Ising model on the hcp lattice, with J₁, J₁′, J₂, W₁, W₂ and h

The infinite hcp lattice consists of the integer points (x, y, z) with x − y ≡ 0 mod 3 for even z and x − y ≡ 1 mod 3 for odd z, with metric R² = x² + xy + y² + 2z². Each site has a spin σ = ±1, and H = Σ J σᵢσⱼ + Σ W σᵢσⱼσₖ − Σ h σᵢ, counting each pair once, with couplings labelled by symmetry class. W₁ acts on every image of the equilateral triangle (0,0,0), (1,1,0), (−1,2,0) (1 per site). W₂ acts on every image of the equilateral triangle (0,0,0), (1,1,0), (1,0,1) (6 per site).

class | R² | example | pairs per site
1 | 3 | (0,0,0) to (1,1,0), Δz = 0 | 3
1′ | 3 | (0,0,0) to (1,0,1), Δz = ±1 | 3
2 | 6 | (0,0,0) to (0,2,1) | 3

Bound the ground-state energy per site, E₀, for (J₁, J₁′, J₂, W₁, W₂, h) = (5, 4, 5, −2, −1, 33), (3, −2, 1, −1, 1, 21), (4, 4, 1, −2, −1, 11), (4, −1, 1, 1, −1, 12) and (3, 3, 1, 1, 1, 11).

With spatial averages M = ⟨σ⟩, C = ⟨σᵢσⱼ⟩ and T = ⟨σᵢσⱼσₖ⟩, the energy per site is E = 3J₁C₁ + 3J₁′C₁′ + 3J₂C₂ + W₁T₁ + 6W₂T₂ − hM. An inequality that holds in every state of a small cluster can be averaged over all the cluster's symmetry images. That makes it a linear constraint on these moments in any configuration, periodic or not. Below, a, b, c, … are the values on a cluster's sites, in order, and brackets give the classes of their pairs. Each step adds a constraint that the last optimum violates, and minimizes E again. The steps were picked from a wider search, with the final certificate known.

For (5, 4, 5, −2, −1, 33), E = −33M + 15C₁ + 12C₁′ + 15C₂ − 2T₁ − 6T₂. Term by term, E ≥ −83 at the moments (M, C₁, C₁′, C₂, T₁, T₂) = (1, −1, −1, −1, 1, 1).
On the pair a (0,0,0), b (0,2,1) [in class 2], L₁ = ⟨(1−a)(1−b)⟩ = 1 − 2M + C₂ ≥ 0. It was −2 at the last optimum; now linear programming gives E ≥ −53 at (1, −1, −1, 1, 1, 1).
On (0,0,0), (1,0,1) [in class 1′], L₂ = ⟨(1−a)(1−b)⟩ = 1 − 2M + C₁′ ≥ 0. It was −2; now E ≥ −50 at (0, −1, −1, −1, 1, 1).
On the right triangle a (0,0,0), b (1,1,0), c (0,2,1) [ab in class 1; bc in 1′; ac in 2], ⟨(a+b+c)²⟩ = 3 + 2C₁ + 2C₁′ + 2C₂ ≥ 1, as the sum is odd, so L₃ = 1 + C₁ + C₁′ + C₂ ≥ 0. It was −2; now E ≥ −79/2 at (1/2, −1, 0, 0, 1, 1).
On (0,0,0), (1,1,0) [in class 1], L₄ = ⟨(1−a)(1−b)⟩ = 1 − 2M + C₁ ≥ 0. It was −1; now E ≥ −33 at (1/3, −1/3, −1/3, −1/3, 1, 1).
On (0,0,0), (1,1,0), (1,0,1) [ab in 1; ac, bc in 1′; abc in T₂], L₅ = ⟨(1−a)(1−b)(1−c)⟩ = 1 − 3M + C₁ + 2C₁′ − T₂ ≥ 0. It was −2; now E ≥ −85/3 at (1/9, −7/9, 5/9, −7/9, 1, 1).
On (0,0,0), (1,1,0), (−1,2,0) [all pairs in class 1; abc in T₁], L₆ = ⟨(1−a)(1−b)(1−c)⟩ = 1 − 3M + 3C₁ − T₁ ≥ 0. It was −8/3; now E ≥ −23 at (1/12, −7/12, 5/12, −5/6, −1, 1).
On the square a (0,0,0), b (1,1,0), c (−1,1,1), d (0,2,1) [ab, cd in 1; ac, bd in 1′; ad, bc in 2], ⟨(a+b+c+d−1)²⟩ = 5 − 8M + 4C₁ + 4C₁′ + 4C₂ ≥ 1, so L₇ = 1 − 2M + C₁ + C₁′ + C₂ ≥ 0. It was −1/6, but (0, 0, 0, −1, 1, 1) still reaches −23.
On the regular tetrahedron a (2,−1,0), b (0,0,0), c (1,1,0), d (1,0,1) [ab, ac, bc in class 1; abd, acd, bcd in T₂], ⟨(1−a)(1−b)(1−c)(1−d) + (1+a)(1+b)(1+c)(1−d)⟩ = 2 − 2M + 6C₁ − 6T₂, so L₈ = 1 − M + 3C₁ − 3T₂ ≥ 0. It was −2; now E ≥ −20 at (0, 1/3, −1/3, −1, 1, 2/3).
On a (0,0,0), b (1,1,0), c (−1,2,0), d (1,0,1), e (0,2,1), add these lines, whose means follow the arrows:
  −2(a + c + d + e) → −8M
  ac + de → 2C₁
  ad + ce → 2C₁′
  2(ae + cd) → 4C₂
  −abc → −T₁
  −(abd + bce + bde) → −3T₂
Over 2⁵ states the least sum is −4, so L₉ = 4 − 8M + 2C₁ + 2C₁′ + 4C₂ − T₁ − 3T₂ ≥ 0. It was −3; now E ≥ −49/3 at (1/3, −1/9, 1/9, −1/3, −1/3, 1/9).
The certificate is E + 49/3 = (2/3)L₁ + (1/4)L₅ + (7/12)L₆ + (26/3)L₇ + (1/2)L₈ + (17/12)L₉, in which no term is negative. From above, a search of periodic cells suggests σ = −1 only where x + y + 3z ≡ 0, 2 mod 6 (12-site cell). Per cell 20 of 36, 16 of 36 and 24 of 36 pairs are antiparallel, which matches the optimum, so E₀ = −49/3.
Relative to the ordering energy (a uniformly random configuration’s energy minus this one’s), 49/3, the gap went 408%, 224%, 206%, 142%, 102%, 73%, 41%, 41%, 22%, 0, and dropping one constraint reopens it to 0.74% (L₁), 1.0% (L₅), 6.5% (L₆), 21% (L₇), 7.1% (L₈) or 22% (L₉). For general couplings the multipliers are (5W₁ + 2W₂ + 2h − J₁ − 8J₁′ − 3J₂)/3 on L₁, (2J₁′ + W₁ + h − 2J₁ − 6J₂ − 2W₂)/4 on L₅, (4J₁ − 4J₁′ − 6J₂ − 5W₁ + 10W₂ + h)/12 on L₆, (5J₁ + 4J₁′ + 6J₂ + 2W₁ + 8W₂ − h)/3 on L₇, (J₁ − J₁′ + W₁ − 2W₂)/2 on L₈ and (4J₁′ + 6J₂ − 4J₁ − 7W₁ − 10W₂ − h)/12 on L₉. Varying h alone, the proof holds for 32 ≤ h ≤ 50. Below 32 the structure is beaten by σ = −1 only where x + y + z ≡ 0 mod 2 (4-site cell), with moments (0, −1/3, 1/3, −1, 0, 0).

For (3, −2, 1, −1, 1, 21), E = −21M + 9C₁ − 6C₁′ + 3C₂ − T₁ + 6T₂. With L₁ to L₉, E ≥ −22 at (1, 1, 1, 1, 1, −1).
On the sites of L₅, L₁₀ = ⟨(1−a)(1−b)(1+c)⟩ = 1 − M + C₁ − 2C₁′ + T₂ ≥ 0. It was −2; now E ≥ −94/7 at (3/7, 1/7, −1/7, −1/7, 1/7, −1).
On (0,0,0), (1,1,0), (1,0,1) [ab in class 1; abc in T₂], ⟨(1−a)(1+b)(1−c) + (1+a)(1−b)(1−c)⟩ = 2 − 2M − 2C₁ + 2T₂, so L₁₁ = 1 − M − C₁ + T₂ ≥ 0. It was −4/7; now E ≥ −13 at (1/2, 0, 0, 0, −1/2, −1/2).
On the regular octahedron a (0,0,0), b (1,1,0), c (−1,2,0), d (1,0,1), e (−1,1,1), f (0,2,1) [ab, ac, bc, de, df, ef in 1; ad, ae, bd, bf, ce, cf in 1′; af, be, cd in 2], ⟨(a+b+c+d+e+f−3)²⟩ = 15 − 36M + 12C₁ + 12C₁′ + 6C₂ ≥ 1, so L₁₂ = 7 − 18M + 6C₁ + 6C₁′ + 3C₂ ≥ 0. It was −2; now E ≥ −12 at (2/3, 1/3, 1/3, 1/3, 0, 0).
The certificate is E + 12 = (3/2)L₁ + L₆ + (9/2)L₁₀ + (3/2)L₁₁ + (1/2)L₁₂. Take σ = −1 only where 2x + 3z ≡ 0 mod 6 (6-site cell). Per cell 6 of 18, 6 of 18 and 6 of 18 pairs are antiparallel, which matches the optimum, so E₀ = −12.
Relative to the ordering energy, 12, the gap went 83%, 12%, 8.3%, 0, and dropping one constraint reopens it to 5.0% (L₁), 8.3% (L₆), 83% (L₁₀), 10% (L₁₁) or 8.3% (L₁₂). For general couplings the multipliers are (6J₂ + h − 6J₁ − 6J₁′ − 3W₁ − 18W₂)/4 on L₁, h − 3J₁ − 3J₁′ − 6J₂ − 12W₂ on L₂, −W₁ on L₆, (3W₁ + h − 6J₁′ − 6J₂ − 6W₂)/4 on L₁₀, (6J₁′ + 6J₂ − 3W₁ + 30W₂ − h)/4 on L₁₁ and (6J₁ + 6J₁′ + 6J₂ + 3W₁ + 18W₂ − h)/12 on L₁₂. Varying h alone, the proof holds for 21 ≤ h ≤ 27. Above 27 the structure is beaten by σ = +1 everywhere, with moments (1, 1, 1, 1, 1, 1).

For (4, 4, 1, −2, −1, 11), E = −11M + 12C₁ + 12C₁′ + 3C₂ − 2T₁ − 6T₂. With L₁ to L₁₂, E ≥ −13 at (−1/2, −1/2, −1, 1/2, 1, 0).
On (0,0,0), (1,1,0), (1,0,1) [ab in 1; ac, bc in 1′], (a+b+c)² ≥ 1 gives L₁₃ = 1 + C₁ + 2C₁′ ≥ 0. It was −3/2; now E ≥ −116/11 at (−1/11, −1/11, −5/11, −5/11, 1, 3/11).
On the regular octahedron a (0,0,0), b (1,1,0), c (−1,2,0), d (1,0,1), e (−1,1,1), f (0,2,1), add:
  ab + ac + bc + de + df + ef → 6C₁
  ad + ae + bd + bf + ce + cf → 6C₁′
  af + be + cd → 3C₂
  −(abc + def) → −2T₁
Over 2⁶ states the least sum is −3, so L₁₄ = 3 + 6C₁ + 6C₁′ + 3C₂ − 2T₁ ≥ 0. It was −40/11; now E ≥ −222/31 at (5/31, −13/93, −11/93, −13/31, 3/31, 13/93).
On the sites of L₁₄, add:
  −2(a + b + c + d + e + f) → −12M
  2(ab + ac + bc + de + df + ef) → 12C₁
  2(ad + ae + bd + bf + ce + cf) → 12C₁′
  2(af + be + cd) → 6C₂
  −(abc + def) → −2T₁
  −(abd + ace + ade + bcf + bdf + cef) → −6T₂
Over 2⁶ states the least sum is −6, so L₁₅ = 3 − 6M + 6C₁ + 6C₁′ + 3C₂ − T₁ − 3T₂ ≥ 0. It was −40/31; now E ≥ −7 at (0, −1/3, −1/3, 1/3, 0, 0).
The certificate is E + 7 = 3L₅ + (1/8)L₆ + (7/8)L₈ + (7/8)L₁₄ + (1/8)L₁₅. Take σ = −1 only where y + 2z ≡ 0, 1 mod 4 (8-site cell). Per cell 16 of 24, 16 of 24 and 8 of 24 pairs are antiparallel, which matches the optimum, so E₀ = −7.
Relative to the ordering energy, 7, the gap went 86%, 51%, 2.3%, 0, and dropping one constraint reopens it to 26% (L₅), 3.9% (L₆), 33% (L₈), 9.1% (L₁₄) or 2.3% (L₁₅). The simpler choice of σ = −1 only where x + y ≡ 0 mod 2 (4-site cell, B19 order) has moments (0, −1/3, −1/3, 1, 0, 0), so the certificate's nonzero terms are L₁₄ = 2 and L₁₅ = 2, and it lies (7/8)·2 + (1/8)·2 = 2 above the lower bound.

For (4, −1, 1, 1, −1, 12), E = −12M + 12C₁ − 3C₁′ + 3C₂ + T₁ − 6T₂. With L₁ to L₁₅, E ≥ −28/3 at (1/3, −2/9, 2/9, −1/3, −1, 0).
On the sites of L₁₄, add:
  −2(a + b + c + d + e + f) → −12M
  2(af + be + cd) → 6C₂
  abc + def → 2T₁
  abd + ace + ade + bcf + bdf + cef → 6T₂
Over 2⁶ states the least sum is −6, so L₁₆ = 3 − 6M + 3C₂ + T₁ + 3T₂ ≥ 0. It was −1; now E ≥ −43/5 at (3/5, 1/5, 7/15, 1/5, −1, 1/3).
On (0,0,0), (1,1,0), (−1,2,0), add:
  −(a + b + c) → −3M
  −(ab + ac + bc) → −3C₁
  3abc → 3T₁
Over 2³ states the least sum is −3, so L₁₇ = 1 − M − C₁ + T₁ ≥ 0. It was −4/5; now E ≥ −17/2 at (1/2, 0, 1/3, 0, −1/2, 1/6).
The certificate is E + 17/2 = (3/8)L₁ + (1/2)L₄ + (27/8)L₈ + (3/2)L₁₀ + (7/8)L₁₆ + (1/8)L₁₇. Take σ = −1 only at (0,0,0), (2,1,1), with periods (0,0,2), (2,2,0), (−2,4,0) (8-site cell). Per cell 12 of 24, 8 of 24 and 12 of 24 pairs are antiparallel, which matches the optimum, so E₀ = −17/2.
Relative to the ordering energy, 17/2, the gap went 9.8%, 1.2%, 0, and dropping one constraint reopens it to 0.65% (L₁), 112% (L₈), 29% (L₁₀), 8.8% (L₁₆) or 1.2% (L₁₇). Dropping just L₄ costs nothing. As C₁ = −(3/4)L₁ + (1/4)L₈ + (1/4)L₁₆ − (1/4)L₁₇, any configuration within ε of E₀ has −2ε ≤ C₁ ≤ (2/7)ε.

For (3, 3, 1, 1, 1, 11), E = −11M + 9C₁ + 9C₁′ + 3C₂ + T₁ + 6T₂. With L₁ to L₁₇, E ≥ −41/3 at (1/3, −1/3, −1/3, 1, −1, −1).
On the sites of L₈, ⟨(1−a)(1−b)(1−c)(1+d) + (1+a)(1+b)(1+c)(1+d)⟩ = 2 + 2M + 6C₁ + 6T₂, so L₁₈ = 1 + M + 3C₁ + 3T₂ ≥ 0. It was −8/3; now E ≥ −47/5 at (1/5, 1/5, −3/5, −1/15, 1/5, −3/5).
On the tetrahedron a (0,0,0), b (1,1,0), c (1,0,1), d (0,2,1) [ab, cd in 1; ac, bc, bd in 1′; ad in 2], ⟨(a+b+c+d−1)²⟩ = 5 − 8M + 4C₁ + 6C₁′ + 2C₂ ≥ 1, so L₁₉ = 2 − 4M + 2C₁ + 3C₁′ + C₂ ≥ 0. It was −4/15, but (1/5, 1/5, −3/5, 1/5, −3/5, −3/5) still reaches −47/5.
On a (2,−1,0), b (0,0,0), c (3,0,0), d (1,1,0), e (−1,2,0), f (2,2,0), g (0,3,0), k (1,0,1), l (2,1,1), m (0,2,1), add:
  4(k + l + m) + 3(a + b + c + e + f + g) − 18d → 12M
  6(ab + cf + eg) + 3(ad + bd + cd + de + df + dg) − 2(kl + km + lm) − 6(ac + be + fg) → 12C₁
  3(ak + bk + cl + em + fl + gm) + 2(dk + dl + dm) → 24C₁′
  6(acd + bde + dfg) → 18T₁
  6(abk + cfl + egm) + 3(adk + bdk + cdl + dem + dfl + dgm) + 2(dkl + dkm + dlm) → 42T₂
Over 2¹⁰ states the least sum is −36, so L₂₀ = 6 + 2M + 2C₁ + 4C₁′ + 3T₁ + 7T₂ ≥ 0. It was −8/5; now E ≥ −9 at (1/4, 1/6, −1/2, 1/6, −1/4, −7/12).
The certificate is E + 9 = (3/4)L₂ + (1/4)L₅ + (1/4)L₁₆ + (5/4)L₁₈ + (9/4)L₁₉ + (1/4)L₂₀. Take σ = −1 only where 2x − 5y ≡ 0, 3, 11, 14, 15, 23 mod 24 (16-site cell). Per cell 20 of 48, 36 of 48 and 20 of 48 pairs are antiparallel, which matches the optimum, so E₀ = −9.
Relative to the ordering energy, 9, the gap went 52%, 4.4%, 4.4%, 0, and dropping one constraint reopens it to 0.54% (L₅), 3.2% (L₁₆), 16% (L₁₈), 4.4% (L₁₉) or 4.4% (L₂₀). Dropping just L₂ costs nothing. The simpler choice of σ = −1 only where x − y ≡ 0, 4 mod 9 (6-site cell) has moments (1/3, 1/9, −1/3, 1/9, 1/3, −5/9), so the certificate's nonzero term is L₂₀ = 8/3, and it lies (1/4)·(8/3) = 2/3 above the lower bound.

The searches whose results were kept took 2 s.